Bounds on Li₂He⁶⁺ (isosceles triangle with apex angle 120°, R = 1 bohr) carried over from other molecules

Two electrons move in the continuum around fixed nuclei: Li(1) and Li(2) are each a distance R from He, at an angle of 120°, where R = 1. In atomic units Ĥ = h₁ + h₂ + 1/r₁₂, with h = −∇²/2 − 3/r_Li(1) − 2/r_He − 3/r_Li(2). Energies omit the nuclear repulsion, 2·6/1 + 9/1.732 ≈ 17.196. The point group is C2v, with Li(1) at (0, 0.87, −0.13), He at (0, 0, 0.38) and Li(2) at (0, −0.87, −0.13). How well do certified results for other charges and sizes bound the energy E of its lowest singlet and triplet, with no new integral?

Bounds are rounded outwards (lower ones down, upper ones up), with L/κ and its weighted sum rounded down and the cost of missing charge up. Percentages come from the printed numbers.

Let another molecule have the certified lower bound L, and fit on some of these centres when enlarged κ times. Scaling gives κT − ΣZ/r + 1/r₁₂ ≥ L/κ with its charges Z, where T is the kinetic energy. Averaging over equivalent placings shares those charges out. From a library of solved molecules of comparable charge and size, a linear program picks some, with weights w that use no more repulsion than Ĥ has (Σw ≤ 1), and leave a share t = 1 − Σwκ ≥ 0 of T. If charges totalling z are missing once w is rounded down, they and tT are bounded like a hydrogenic atom, which costs z²/t for singlets and 5z²/(8t) for triplets. Then E is at least Σ wL/κ less that cost. Each row names a molecule, its charges and the centres that it is put on, and κ is the first two centres' distance here over that in the molecule (rounded up if irrational).

singlets of diatomics | L | κ | Z at Li(1) | Z at He | L/κ | w
Li₂⁴⁺ (3, 3) on Li(1), He | −13.512 | 1/1.25 = 0.8 | 1.5 | 3 | −16.890 | 0.535
Li₂⁴⁺ (3, 3) on Li(1), Li(2) | −11.539 | 1.732051/2 ≈ 0.86603 | 3 | 0 | −13.325 | 0.065
Be₂⁶⁺ (4, 4) on Li(1), He | −23.854 | 1/1 = 1 | 2 | 4 | −23.854 | 0.098
C₂¹⁰⁺ (6, 6) on Li(1), Li(2) | −44.857 | 1.732051/1.25 ≈ 1.38565 | 6 | 0 | −32.373 | 0.3
weighted sum |  | 0.99798695 | 2.9935 | 1.997 | −21.9519 | 0.998

With z = 2·0.0065 + 0.003 and t = 0.00201305, E ≥ −21.9519 − 0.1272 = −22.0791.

singlets of up to three centres | L | κ | Z at Li(1) | Z at He | L/κ | w
He₂H³⁺ (2, 1, 2) on Li(1), He, Li(2) | −7.302 | 1/1.25 = 0.8 | 2 | 1 | −9.128 | 1/3
Li₂H⁵⁺ (3, 1, 3) on Li(1), He, Li(2) | −14.177 | 1/1 = 1 | 3 | 1 | −14.177 | 1/15
Be₂Li⁹⁺ (4, 3, 4) on Li(1), He, Li(2) | −30.427 | 1/0.8 = 1.25 | 4 | 3 | −24.342 | 8/15
weighted sum |  | 1 | 3 | 2 | −16.9702 | 14/15

No charge is missing, so E ≥ −16.9702. From above, the library's best singlet trial function for this shape, that of Be₂Li⁹⁺ (4, 3, 4) on Li(1), He, Li(2), with κ = 1.25, has T ≤ 12.312, 1/r₁₂ ≤ 1.346 and Σ1/r ≥ 3.966 at Li(1)/Li(2) and 4.116 at He, so E ≤ 12.312/1.25² + (1.346 − 6·3.966 − 2·4.116)/1.25 ≤ −16.665.

triplets of diatomics | L | κ | Z at Li(1) | Z at He | L/κ | w
LiHe³⁺ (3, 2) on He, Li(1) | −9.062 | 1/1.5 = 2/3 | 1 | 3 | −13.593 | 0.022
Li₂⁴⁺ (3, 3) on Li(1), He | −12.860 | 1/1.25 = 0.8 | 1.5 | 3 | −16.075 | 0.644
C₂¹⁰⁺ (6, 6) on Li(1), Li(2) | −44.837 | 1.732051/1.25 ≈ 1.38565 | 6 | 0 | −32.359 | 0.31
NC¹¹⁺ (7, 6) on Li(1), Li(2) | −54.574 | 1.732051/1 ≈ 1.73206 | 6.5 | 0 | −31.509 | 0.022
weighted sum |  | 149628523/150000000 | 2.991 | 1.998 | −21.3759 | 0.998

With z = 2·0.009 + 0.002 and t = 371477/150000000, E ≥ −21.3759 − 0.1010 = −21.4769.

triplets of up to three centres | L | κ | Z at Li(1) | Z at He | L/κ | w
He₂H³⁺ (2, 1, 2) on Li(1), He, Li(2) | −7.052 | 1/1.25 = 0.8 | 2 | 1 | −8.815 | 1/3
Li₂H⁵⁺ (3, 1, 3) on Li(1), He, Li(2) | −13.976 | 1/1 = 1 | 3 | 1 | −13.976 | 1/15
Be₂Li⁹⁺ (4, 3, 4) on Li(1), He, Li(2) | −29.495 | 1/0.8 = 1.25 | 4 | 3 | −23.596 | 8/15
weighted sum |  | 1 | 3 | 2 | −16.4546 | 14/15

No charge is missing, so E ≥ −16.4546. From above, the library's best triplet trial function for this shape, that of Be₂Li⁹⁺ (4, 3, 4) on Li(1), He, Li(2), with κ = 1.25, has T ≤ 15.369, 1/r₁₂ ≤ 0.906 and Σ1/r ≥ 4.459 at Li(1)/Li(2) and 3.365 at He, so E ≤ 15.369/1.25² + (0.906 − 6·4.459 − 2·3.365)/1.25 ≤ −16.226.

Solving this system directly shows the losses. In brackets is each bound's distance from the direct upper bound, relative to the ionization energy (the ion's ground energy, from a separate trial function, less this level's upper bound: −8.931 + 16.754 = 7.823 for ¹A₁, −8.931 + 16.286 = 7.355 for ³B₂):

spin | direct enclosure | direct, without electron repulsion | carried lower bounds | carried upper bound
singlet | [−16.7544649, −16.7544070] | −17.868 (14%) | −22.0791 (68%), −16.9702 (2.8%) | −16.665 (1.1%)
triplet | [−16.2869528, −16.2869352] | −17.000 (9.7%) | −21.4769 (71%), −16.4546 (2.3%) | −16.226 (0.83%)

The carried bounds alone put the triplet at least 0.2104 above the singlet.